Confining the equilibrium size of ¹A₁ in two electrons on charges 1, 1/3, 1/3, 1/3 and 1/3 (trigonal bipyramid)

Two electrons move in the continuum around fixed point charges: X(1) and X(2) are the poles of a trigonal bipyramid with every edge R, and X(3), X(4) and X(5) go round its equator. In atomic units Ĥ = h₁ + h₂ + 1/r₁₂ + C/R, with h = −∇²/2 − 1/r_X(1) − (1/3)/r_X(2) − (1/3)/r_X(3) − (1/3)/r_X(4) − (1/3)/r_X(5). Here C/R is the centres' exact repulsion, so C is 6·(1/9)/1 + 3·(1/3)/1 + (1/3)/1.633 ≈ 1.871. The point group is C3v, with X(1) at (0, 0, 0.58)R, X(2) at (0, 0, −1.05)R and X(3) at (0.58, 0, −0.23)R and the others placed by symmetry. E(R) is the lowest level in ¹A₁ (totally symmetric). Where is its minimum, with the shape held fixed?

Bounds are rounded outwards (lower ones down, upper ones up), C is rounded down in the bound for small R, and each chord's constant term comes from its rounded slope. Gaps and percentages come from the printed numbers, and the gaps are rounded up.

At each size, h is replaced by certified lower bounds on its levels, and 1/r₁₂ by the smaller (Q r₁₂ Q)⁻¹ on a set Q of orbital pairs. That is Bazley's lower bound on E, and it also gives a ρ below the next level. A normalized ψ of K correlated Gaussians gives the upper bound λ, with residual r = (Ĥ − λ)ψ. For a shift c that makes Ĥ + c positive, (Ĥ − E)(Ĥ − ρ)/(Ĥ + c) ≥ 0. This weighted form of Temple's inequality puts E within the gap μ(ρ + c)/(ρ − λ) of λ, for a certified μ ≥ ⟨r|(Ĥ + c)⁻¹|r⟩, rounded up far enough to cover the rounding of λ. An uncertified scan with a small basis locates the well and guides the choice of sizes. At R = 1.91, where ρ = −0.453 and c = 2.921:

K | λ | weighted gap
8 | −0.7993 | 0.00876·2.468/0.3463 ≤ 0.0625
16 | −0.8023 | 0.00219·2.468/0.3493 ≤ 0.0155
32 | −0.80314 | 0.000376·2.468/0.35014 ≤ 0.00266
64 | −0.803276 | 4.42×10⁻⁵·2.468/0.350276 ≤ 0.000312
128 | −0.8032916 | 5.67×10⁻⁶·2.468/0.3502916 ≤ 0.0000400

The well's lowest upper bound is U = −0.8032916, at R = 1.91. Other sizes, each with its own c, can do with fewer Gaussians where they lie well above that:

R | Bazley | ρ | K | λ | weighted gap | best lower bound L | seconds
1.1 | −0.6900 | −0.091 | 16 | −0.6641 | 0.00196·3.109/0.5731 ≤ 0.0107 | −0.6748 | 11
1.65 | −0.8134 | −0.388 | 64 | −0.795814 | 4.67×10⁻⁵·2.579/0.407814 ≤ 0.000296 | −0.796110 | 25
1.83 | −0.8198 | −0.436 | 128 | −0.8026447 | 6.82×10⁻⁶·2.502/0.3666447 ≤ 0.0000466 | −0.8026913 | 73
1.885 | −0.8200 | −0.448 | 128 | −0.8032144 | 6.52×10⁻⁶·2.48/0.3552144 ≤ 0.0000456 | −0.8032600 | 66
1.91 | −0.8197 | −0.453 | 128 | −0.8032916 | 5.67×10⁻⁶·2.468/0.3502916 ≤ 0.0000400 | −0.8033316 | 74
1.945 | −0.8195 | −0.461 | 128 | −0.8032272 | 7.25×10⁻⁶·2.458/0.3422272 ≤ 0.0000521 | −0.8032793 | 67
1.99 | −0.8186 | −0.468 | 128 | −0.8028787 | 6.45×10⁻⁶·2.452/0.3348787 ≤ 0.0000473 | −0.8029260 | 76
2.17 | −0.8132 | −0.494 | 64 | −0.799103 | 4.75×10⁻⁵·2.404/0.305103 ≤ 0.000375 | −0.799478 | 26
2.8 | −0.7845 | −0.557 | 64 | −0.772049 | 4.49×10⁻⁵·2.335/0.215049 ≤ 0.000488 | −0.772537 | 26
5 | −0.6917 | −0.608 | 8 | −0.681 | 0.00618·2.378/0.073 ≤ 0.202 | −0.6917 | 10
11 | −0.6082 | −0.605 | 8 | −0.6034 | no bound | −0.6082 | 9.0

Scaling lengths by R turns R²Ĥ into a kinetic energy plus R times a fixed potential, so R²E is concave and lies above its chords. Between sizes a and b, R²(E − U) is therefore at least its own chord less |U|(R − a)(b − R). Give each size with L > U the reach w = R√((L − U)/|U|), rounded down. By Cauchy–Schwarz, E stays above U between two sizes whose reaches add up to more than the step between them:

R | L − U | w | w + next w, against the step
1.1 | 0.1284916 | 0.439 | 0.595 > 0.55
1.65 | 0.0071816 | 0.156 | 0.206 > 0.18
1.83 | 0.0006003 | 0.05 | 0.0618 > 0.055
1.885 | 0.0000316 | 0.0118 | —
1.91 | −0.0000400 | no reach | —
1.945 | 0.0000123 | 0.00761 | 0.05001 > 0.045
1.99 | 0.0003656 | 0.0424 | 0.1914 > 0.18
2.17 | 0.0038136 | 0.149 | 0.696 > 0.63
2.8 | 0.0307546 | 0.547 | 2.407 > 2.2
5 | 0.1115916 | 1.86 | 7.28 > 6
11 | 0.1950916 | 5.42 | —

For small R, uniting the centres and dropping the electrons' repulsion (1s², charge 7/3) gives E ≥ −49/9 + 1.8707/R, which is at least 0.79 up to R = 0.3. Its reach there is 0.422, and 0.861 > 0.8 joins it to R = 1.1. Over R ≤ 11, then, E is lowest between R = 1.885 and 1.945 (±1.6%), which proves a local minimum. The chords there, rounded down to R²E ≥ 2.9117119 − 3.0588199R and 2.9735396 − 3.0911904R, keep E above −0.803341 and −0.803375, so that minimum is in [−0.803375, −0.8032916]. Reaching R = 11 from there costs at least 0.1950916. The minimum is between 0.2477360 and 0.247820 below separated centres with one 1s electron on a charge 1 and one 1s electron on a charge 1/3 (−1/2 − 1/18 = −5/9), a depth known to ±0.017%. Other ways of breaking up, or of changing shape, may lie lower. Bazley's bounds alone first exceed U at R = 1.1 and 2.8, going outwards.